Gap between bands 1 and 2 in the continuum model of graphene twisted by 1.5°, with a sublattice mass

Write wave vectors in the basis of two unit moiré reciprocal vectors, the second 60° anticlockwise of the first, so that G has integer entries and K = (1/3, 1/3). In one valley and in meV, layer 1 has 450 σ·p + 30 σz with p = k + G + K, and layer 2 has 450 σ·p with p = k + G − K. Tunnelling from 2 to 1 is T = Σ (60 + 120 σ·n) exp(iq·r), over q = (−1/3, −1/3), (2/3, −1/3), (−1/3, 2/3), where n is q's direction turned anticlockwise by 90°. Number the bands in order as …, −1, 1, …, continuing from the bare cones. Bound Δ = min E₂(k) − max E₁(k).

Bounds, including those on ‖W‖ and |k| below, are rounded outwards (lower ones down, upper ones up). Percentages and bounds on Δ come from the printed numbers.

T is 60 times one sum of three phases on its diagonal, and 120 times two others off it, and the three sums' squared sizes add up to 9. So W, which is all of H but the kinetic term, has ‖W‖ ≤ 3√(60² + 120²) + 30 ≤ 433.

H has no lowest level, so a truncated matrix A gives no bound by itself. In the window |E| < 230, and for |k| ≤ 0.578, an omitted wave keeps a margin d = 450(|G ± K| − 0.578) − 433 − 230. If every d is positive, the omitted block of H − E has an inverse between ±1/d, even while W is being switched on. So by the Schur complement, with N states kept, bands 1 and 2 lie between levels N/2 + 1 and N/2 + 2 of A − R and the same levels of A + R, where R = Σ W|p⟩⟨p|W/d over the omitted states. A bound counts only if it falls inside the window. Where a coarse search puts the edges:

states | least d | E₁ at Γ, in A | certified | E₂ at (0, 1/12), in A | certified
24 | 450(√(7/3) − 0.578) − 663 ≈ −236 | 46.18 | no bound | 118.87 | no bound
48 | 450(√(13/3) − 0.578) − 663 ≈ 14 | 45.79 | not both in the window | 118.00 | not both in the window
108 | 450(√(25/3) − 0.578) − 663 ≈ 376 | 45.803 | [45.802, 45.804] | 117.976 | [117.975, 117.978]

In A, E₁ is too low with 48 states and too high with 24 states, and E₂ is too high with 24 or 48 states. Threefold rotations leave 1/3 of the zone, a polygon with corners Γ = (0, 0), M′ = (1/2, −1/2), M = (0, 1/2), K′ = (2/3, −1/3) and K = (1/3, 1/3).

k | bare cones | E₁ | E₂
Γ | 260, 260 | [45.8, 45.9] | [123.3, 123.4]
M′ | 130, 130 | [20.4, 20.5] | [178.8, 178.9]
K | 0, 260 | [7.5, 7.7] | [196.4, 196.5]
K′ | 0, 260 | [14.8, 14.9] | [195.3, 195.5]

A is affine in k. On a triangle, the top Ritz value of A + R in the centre's states up to band 1 is convex, and so greatest at a corner. Six triangles give E₁ ≤ 78.4:

corners | top Ritz value there
Γ, M, (1/6, 1/6) | 71.6, 42.0, 30.7
Γ, (1/3, −1/6), K | 78.4, 40.3, 47.3
Γ, M′, (1/3, −1/6) | 71.2, 41.9, 32.6
(1/6, 1/6), M, K | 32.2, 33.9, 15.5
(1/3, −1/6), M′, K′ | 34.2, 34.2, 23.2
(1/3, −1/6), K′, K | 36.0, 38.6, 52.5

For E₂, add to A − R a large multiple of the projector on the centre's states up to band 1. By its rank, the least eigenvalue is still at most the level that bounds E₂. That is concave, and so least at a corner. Six triangles give E₂ ≥ 80.9:

corners | least eigenvalue there
Γ, M, (1/6, 1/6) | 82.6, 147.9, 138.2
Γ, (1/3, −1/6), K | 80.9, 126.4, 159.2
Γ, M′, (1/3, −1/6) | 82.6, 147.9, 137.4
(1/6, 1/6), M, K | 135.1, 162.5, 190.9
(1/3, −1/6), M′, K′ | 134.4, 162.3, 189.8
(1/3, −1/6), K′, K | 136.1, 170.9, 147.9

Conversely, E₁ ≥ 45.802 at Γ and E₂ ≤ 117.440 at about (0, 0.117), found by the bisection below, so Δ ≤ 71.638. The slack is the distance to that, as a share of its size. Now bisect the worst cell repeatedly, each half keeping its parent's bound if that is better.

triangles | max E₁ ≤ | min E₂ ≥ | Δ ≥ | slack | time
6 + 6 | 78.4 | 80.9 | 2.5 | 97% | 0.2 s
24 + 24 | 47.6 | 115.5 | 67.9 | 5.2% | 1.0 s
100 + 100 | 45.804 | 117.421 | 71.617 | 0.029% | 4.4 s

So 71.617 ≤ Δ ≤ 71.638 meV. Discarding the cells whose bounds rule them out puts the maximum within 0.0091 of Γ and the minimum within 0.031 of (0, 0.117), up to symmetry, so the gap is indirect.